Is there a gap in the truncated ν = 1/3 Haldane pseudopotential on a thin cylinder?

Spinless fermions fill an infinite row of Landau orbitals, at any filling, with H = Σ(nᵢnᵢ₊₂ + κqᵢ†qᵢ), qᵢ = cᵢ₊₁cᵢ₊₂ − λcᵢcᵢ₊₃, κ = 1/4 and λ = 3/2. Each nᵢnᵢ₊₂ is shared equally by the two four-site terms that contain it. In occupation numbers H = Σhᵢ, where hᵢ acts on 4 consecutive sites as (13/16)P₁ + (1/2)P₂ + (3/4)P₃ + (17/16)P₄ + (29/16)P₅, with orthogonal projectors on
P₁: 2|0110⟩ − 3|1001⟩
P₂: the span of |0101⟩, |1010⟩
P₃: the span of |0111⟩, |1110⟩
P₄: the span of |1011⟩, |1101⟩
P₅: |1111⟩
Bound Δ, the infimum of the positive spectrum over all finite defects and domain walls between zero-energy states.

All bounds are rounded outwards (lower ones down, upper ones up). The percentage width comes from the printed bounds.

The moves conserve the count N(1). Up to period 3, the repeating pattern on which no term acts is 0.

Upper bounds. H maps a finite defect in such patterns only to other shapes and positions of it, and any positive level among these is at least Δ. A search of hundreds of defects for low levels gave these examples:
- …000 100011 000…, …000 1001001 000… and …000 110001 000… form a closed class, which stays in place. On it 8H = [[2,−3,0], [−3,9,−3], [0,−3,2]]. Here there is 1 zero mode, and the next level is 1/4.
- …000 11000011 000…, …000 100100011 000…, …000 110001001 000…, …000 1001001001 000… and …000 1000110001 000… form a closed class, which stays in place. On it 16H = [[8,−6,−6,0,0], [−6,13,0,−6,0], [−6,0,13,−6,0], [0,−6,−6,27,−6], [0,0,0,−6,4]]. Here there is 1 zero mode, and the next level is at most 0.1926, a root of 512x³ − 1664x² + 1366x − 205.
- …000 11000100011 000… belongs to a closed class of 8 shapes, which stays in place. Here there is 1 zero mode, and the next level is at most 0.1662, a root of 1024x³ − 2752x² + 1976x − 257.

On 5 sites, h₁+h₂ splits the strings on which it acts into connected classes:
00101 (and 1 more with this spectrum): 1/2
00110 01001 (and 1 more with this spectrum): [[4,−6], [−6,9]]/16, eigenvalues 0, 13/16
00111 (and 1 more with this spectrum): 3/4
01010 (and 1 more with this spectrum): 1
01011 (and 1 more with this spectrum): 25/16
01101 10011 (and 1 more with this spectrum): [[21,−6], [−6,9]]/16, characteristic polynomial 256x² − 480x + 153, eigenvalues (15 − 6√2)/16, (15 + 6√2)/16
01110: 3/2
01111 (and 1 more with this spectrum): 41/16
10111 (and 1 more with this spectrum): 29/16
11011: 17/8
11111: 29/8

On 7 sites, h₁+h₂+h₃+h₄ has these lowest classes:
0000101 (and 3 more with this spectrum): 1/2
0000110 0001001 (and 3 more with this spectrum): [[4,−6], [−6,9]]/16, eigenvalues 0, 13/16
0000111 (and 3 more with this spectrum): 3/4
0001101 0010011 (and 1 more with this spectrum): [[21,−6], [−6,9]]/16, characteristic polynomial 256x² − 480x + 153, eigenvalues (15 − 6√2)/16, (15 + 6√2)/16
0010110 0011001 0100101 (and 1 more with this spectrum): [[29,−6,0], [−6,13,−6], [0,−6,17]]/16, characteristic polynomial 4096x³ − 15104x² + 16304x − 4753, eigenvalues 0.470, 1.26, 1.96
0011010 0100110 0101001 (and 1 more with this spectrum): [[29,−6,0], [−6,13,−6], [0,−6,25]]/16, characteristic polynomial 4096x³ − 17152x² + 21680x − 7481, eigenvalues 0.560, 1.65, 1.98
0101101 0110011 1001011 (and 1 more with this spectrum): [[46,−6,0], [−6,13,−6], [0,−6,34]]/16, characteristic polynomial 1024x³ − 5952x² + 10128x − 4363, eigenvalues 0.654, 2.21, 2.95
0110001 1000110 1001001: [[2,0,−3], [0,2,−3], [−3,−3,9]]/8, eigenvalues 0, 1/4, 11/8

Lower bounds. Let εₘ be the least nonzero level of m consecutive terms with open ends. Terms more than 3 apart commute, so their products are ≥ 0, and ‖h‖ ≤ 29/16. Squaring the block and adding its translates, as Knabe did, then gives Δ ≥ (mεₘ − 3² × 29/16)/(m − 3), which no length below makes positive. More flexibly, a semidefinite program makes Σᵢⱼhᵢhⱼ/(m − |i − j|) − γΣhᵢ/m + Y⊗1 − 1⊗Y ≥ 0 on the block, where Y acts on the excited states of m − 1 terms, within each class of strings that they connect. Over all translates Y cancels and only distant products are missing, so H² ≥ γH and Δ ≥ γ.
m | largest matrix | εₘ ≥ | in the class of | unknowns in Y | γ | seconds
4 | 3 | 1/4 | 0110001 | 58 | fails (≈ −0.31) | 0.06
5 | 6 | 0.0960 | 01100011 | 138 | fails (≈ −0.31) | 0.1
6 | 6 | 0.0960 | 001100011 | 327 | fails (≈ −0.31) | 0.2
7 | 10 | 0.0960 | 0001100011 | 760 | 0.0462 | 3
8 | 10 | 0.0960 | 00001100011 | 1756 | 0.0462 | 7
9 | 20 | 0.0960 | 000001100011 | 4051 | 0.0462 | 22

What mattered at m = 8. Each version of that inequality is limited by a worst block state (uncertified), whose products at distance 0, 1, … add up to about the best γ, in units of its energy. With Y = 0 it has 5, 26, ≈0, 19, 19, ≈0, 26, 5% of its energy on successive terms (averaged over degenerate states), whereas Y forces equal shares.
version | % of its energy in the leading parts of h | products by distance | γ
Y = 0 | P₁: 89, P₄: 11 | 0.839, −0.275, ≈0, −0.796, ≈0, ≈0, ≈0, ≈0 | none
no products beyond distance 3 | P₁: 100 | 0.813, ≈0, ≈0, −1.125 | none
full | P₁: 100 | 0.8125, ≈0, ≈0, −0.8106, ≈0, ≈0, 0.0444, ≈0 | 0.0462

So 0.0462 ≤ Δ ≤ 0.1662, a width of 72% of the upper bound.